A sum of squares for a cluster–Ising model on a star with four arms

Each site has a spin ½ with Pauli matrices X, Y, Z, and a string is a product of these. Enclose the lowest eigenvalue E₀ of
  (a) H = −3X₁Z₂Z₃Z₄Z₅ − Z₁X₂ − Z₁X₃ − Z₁X₄ − Z₁X₅ + X₁X₂ + X₁X₃ + X₁X₄ + X₁X₅
  (b) H = −3X₁Z₂Z₃Z₄Z₅ − 2Z₁X₂ − 2Z₁X₃ − 2Z₁X₄ − 2Z₁X₅ − Z₁Z₂ − Z₁Z₃ − Z₁Z₄ − Z₁Z₅

Bounds are rounded outwards (lower ones down, upper ones up). Unless stated otherwise, percentages come from the rounded numbers as printed.

(a) Giving each term its own lowest eigenvalue, E₀ ≥ −11. The aim is to write the energy as a constant plus squares A†A, whose means cannot be negative. H is unchanged by the site permutations (2 3 4 5) and (2 3). Average the ground state over the group that these generate, and write ≃ between operators that then have equal means. Then H ≃ −3X₁Z₂Z₃Z₄Z₅ − 4Z₁X₂ + 4X₁X₂. In A†A, two strings with real coefficients leave a cross term only if they commute, and a relative factor i reverses that. Take
  A₁ = 4 + 8X₁X₅ + 4iY₁ + 3iZ₂Z₃Z₄Y₅
    A₁†A₁ = 105 + 64X₁X₅ − 64Z₁X₅ − 48X₁Z₂Z₃Z₄Z₅ + 24Y₁Z₂Z₃Z₄Y₅ ≃ 105 + 64X₁X₂ − 64Z₁X₂ − 48X₁Z₂Z₃Z₄Z₅ + 24Y₁Y₂Z₃Z₄Z₅
Let W = A₁†A₁, and compare it with the energy term by term:
operator | coefficient in W | in 16H
X₁Z₂Z₃Z₄Z₅ | −48 | −48
Z₁X₂ | −64 | −64
X₁X₂ | 64 | 64
Y₁Y₂Z₃Z₄Z₅ | 24 | 0
1 | 105 | 0
So 16H ≃ W − 105 − 24Y₁Y₂Z₃Z₄Z₅. As ⟨W⟩ ≥ 0 and no string's mean exceeds 1 in size, E₀ ≥ (−105 − 24)/16 = −129/16 = −8.0625.

For an upper bound, start from the state with Z₁X₂ = Z₁X₃ = Z₁X₄ = Z₁X₅ = X₁Z₂Z₃Z₄Z₅ = 1. With c = cos θ and s = sin θ, U = exp(iθG/2) has U†PU = cP + i·sPG if P anticommutes with G. Apply U for
  G = Y₁, c₁ = 15/17, s₁ = 8/17
Only products of the fixed strings have nonzero means in the starting state, so ⟨X₁Z₂Z₃Z₄Z₅⟩ = ⟨Z₁X₂⟩ = ⟨Z₁X₃⟩ = ⟨Z₁X₄⟩ = ⟨Z₁X₅⟩ = c₁ = 15/17, ⟨X₁X₂⟩ = ⟨X₁X₃⟩ = ⟨X₁X₄⟩ = ⟨X₁X₅⟩ = −s₁ = −8/17. This gives ⟨H⟩ = −3·(15/17) − 15/17 − 15/17 − 15/17 − 15/17 − 8/17 − 8/17 − 8/17 − 8/17 = −137/17 ≤ −8.0588.

Hence −8.0625 ≤ E₀ ≤ −8.0588, a gap of 0.046% of the trial energy's depth below the spectrum's mean (at 0). Numerically (uncertified) E₀ ≈ −8.06226, so the upper bound has 94% of the slack.

(b) Term by term, E₀ ≥ −15. Average as before. Then H ≃ −3X₁Z₂Z₃Z₄Z₅ − 8Z₁X₂ − 4Z₁Z₂. Take
  A₁ = Z₁X₂ − Y₁Z₂Z₃Z₄Y₅
    A₁² = 2 + 2X₁Y₂Z₃Z₄Y₅ ≃ 2 + 2X₁Y₂Y₃Z₄Z₅
  A₂ = 3Z₂ − 10Z₁ + 6X₂ + 2iY₁Z₂Z₃Z₄Z₅ − iX₁Z₂Z₃Y₄Z₅
    A₂†A₂ = 150 − 60Z₁Z₂ − 120Z₁X₂ − 40X₁Z₂Z₃Z₄Z₅ − 20Y₁Z₂Z₃Y₄Z₅ + 24Y₁Y₂Z₃Z₄Z₅ − 12X₁Y₂Z₃Y₄Z₅ + 4Z₁X₄ ≃ 150 − 60Z₁Z₂ − 116Z₁X₂ − 40X₁Z₂Z₃Z₄Z₅ + 4Y₁Y₂Z₃Z₄Z₅ − 12X₁Y₂Y₃Z₄Z₅
Let W = 6A₁² + A₂†A₂:
operator | in W | in 15H
X₁Z₂Z₃Z₄Z₅ | −40 | −45
Z₁X₂ | −116 | −120
Z₁Z₂ | −60 | −60
X₁Y₂Y₃Z₄Z₅ | 6·2 − 12 = 0 | 0
Y₁Y₂Z₃Z₄Z₅ | 4 | 0
1 | 6·2 + 150 = 162 | 0
So 15H ≃ W − 162 − 5X₁Z₂Z₃Z₄Z₅ − 4Z₁X₂ − 4Y₁Y₂Z₃Z₄Z₅. Thus E₀ ≥ (−162 − 5 − 4 − 4)/15 = −35/3 ≥ −11.6667.

For an upper bound, start from the state with Z₁X₂ = Z₁X₃ = Z₁X₄ = Z₁X₅ = X₁Z₂Z₃Z₄Z₅ = 1. Apply U in turn for
  G = Y₂, c₁ = 40/41, s₁ = 9/41
  G = Y₅, c₂ = 40/41, s₂ = 9/41
  G = Y₄, c₃ = 40/41, s₃ = 9/41
  G = Y₃, c₄ = 40/41, s₄ = 9/41
Then ⟨X₁Z₂Z₃Z₄Z₅⟩ = c₁c₂c₃c₄ = 2560000/2825761, ⟨Z₁X₂⟩ = c₁ = 40/41, ⟨Z₁X₃⟩ = c₄ = 40/41, ⟨Z₁X₄⟩ = c₃ = 40/41, ⟨Z₁X₅⟩ = c₂ = 40/41, ⟨Z₁Z₂⟩ = s₁ = 9/41, ⟨Z₁Z₃⟩ = s₄ = 9/41, ⟨Z₁Z₄⟩ = s₃ = 9/41, ⟨Z₁Z₅⟩ = s₂ = 9/41. This gives ⟨H⟩ = −3·(2560000/2825761) − 2·(40/41) − 2·(40/41) − 2·(40/41) − 2·(40/41) − 9/41 − 9/41 − 9/41 − 9/41 ≤ −11.4007.

Hence −11.6667 ≤ E₀ ≤ −11.4007, a gap of 2.3% of the trial energy's depth below the spectrum's mean (at 0). Numerically E₀ ≈ −11.4136, so the lower bound has 95% of the slack. Of the unrounded lower bound's slack in the ground state, in shares rounded to add up, the squares in turn hold 15%, 65%, and the leftover terms 20%.